A spin-2 Bose gas with collision energies 6, 0, 1: bounds for all particle numbers

N bosons of spin f = 2 share one spatial mode, so each has 5 states. With n_F the number of pairs of total spin F = 0, 2, 4,
H = 6 n₀ + n₄.
Bound the ground-state energy E_N for every N, and the energy per pair e = lim 2E_N/N².

After allowing for any numerical error, bounds are rounded outwards (lower ones down, upper ones up).

The energy per pair is linear in the fractions x_F of pairs with each F, and any condensate bounds it from above. In one Zeeman state the x_F are squared Clebsch–Gordan coefficients, and the energies are about 1 for |2⟩, 0.5714 for |1⟩ and 1.714 for |0⟩. The lowest has x = (0, 3/7, 4/7). Among all superpositions of two Zeeman states, the following have the two lowest interior minima. The state √p |2⟩ + √(1 − p) |−1⟩ has p² + (4/7) (1 − p)² + (2/7) p(1 − p), which is 3/7 ≤ 0.429 at p = 1/3. The state √p |2⟩ + √(1 − p) |0⟩ has p² + (12/7) (1 − p)² + (6/7) p(1 − p), which is 75/91 ≤ 0.825 at p = 9/13. A search over all 5 amplitudes finds nothing below the best of these, so e ≤ 0.429, with x ≈ (0, 0.571, 0.429).

For k = 1, …, 4, the rank-k multipole's square, N + 2 Σ R_k(F) n_F with the 6j symbol R_k(F) = 5{2 2 F; 2 2 k}, isn't negative. So G_k = Σ R_k(F) x_F ≥ −1/(N − 1), which tends to 0. Minimizing over the x_F under such conditions bounds e from below. Start from e ≥ 0 at x₂ = 1, and each time impose the violated one that gains most.
1. G₁ = (−6 x₀ − 3 x₂ + 4 x₄)/6 is −0.5 there. Imposing G₁ ≥ 0 gives e ≥ 0.428, at x₂ = 4/7 and x₄ = 3/7. In its place, G₂ (which was −0.21) would give 0.428.
All 4 now hold. As Σ x_F = 1,
6 x₀ + x₄ = 3/7 + (6/7) G₁ + (45/7) x₀,
so for every N, (3/7) N(N − 1) − (6/7) N ≤ 2E_N ≤ (3/7) N(N − 1).

The two sides meet: e = 3/7, against a mean of 1 over all pair states. So the condensate √(1/3) |2⟩ + √(2/3) |−1⟩ is a global minimum, and any other also has G₁ = x₀ = 0. Unrounded, the best condensate has G₁ = 0, G₂ = 0, G₃ ≈ 0.36, G₄ ≈ 0.17.

At finite N, the bounds on E_N are:
N | ≥ (same certificate) | ≥ (linear program at this N) | ≤ (diagonalization) | ≤ (condensate)
9 | 11.5 | 11.5 | 11.6 | 15.5
12 | 23.1 | 23.1 | 23.2 | 28.3
16 | 44.5 | 44.5 | 45.1 | 51.5
24 | 108.0 | 108.0 | 108.1 | 118.3
40 | 317.1 | 317.1 | 317.6 | 334.3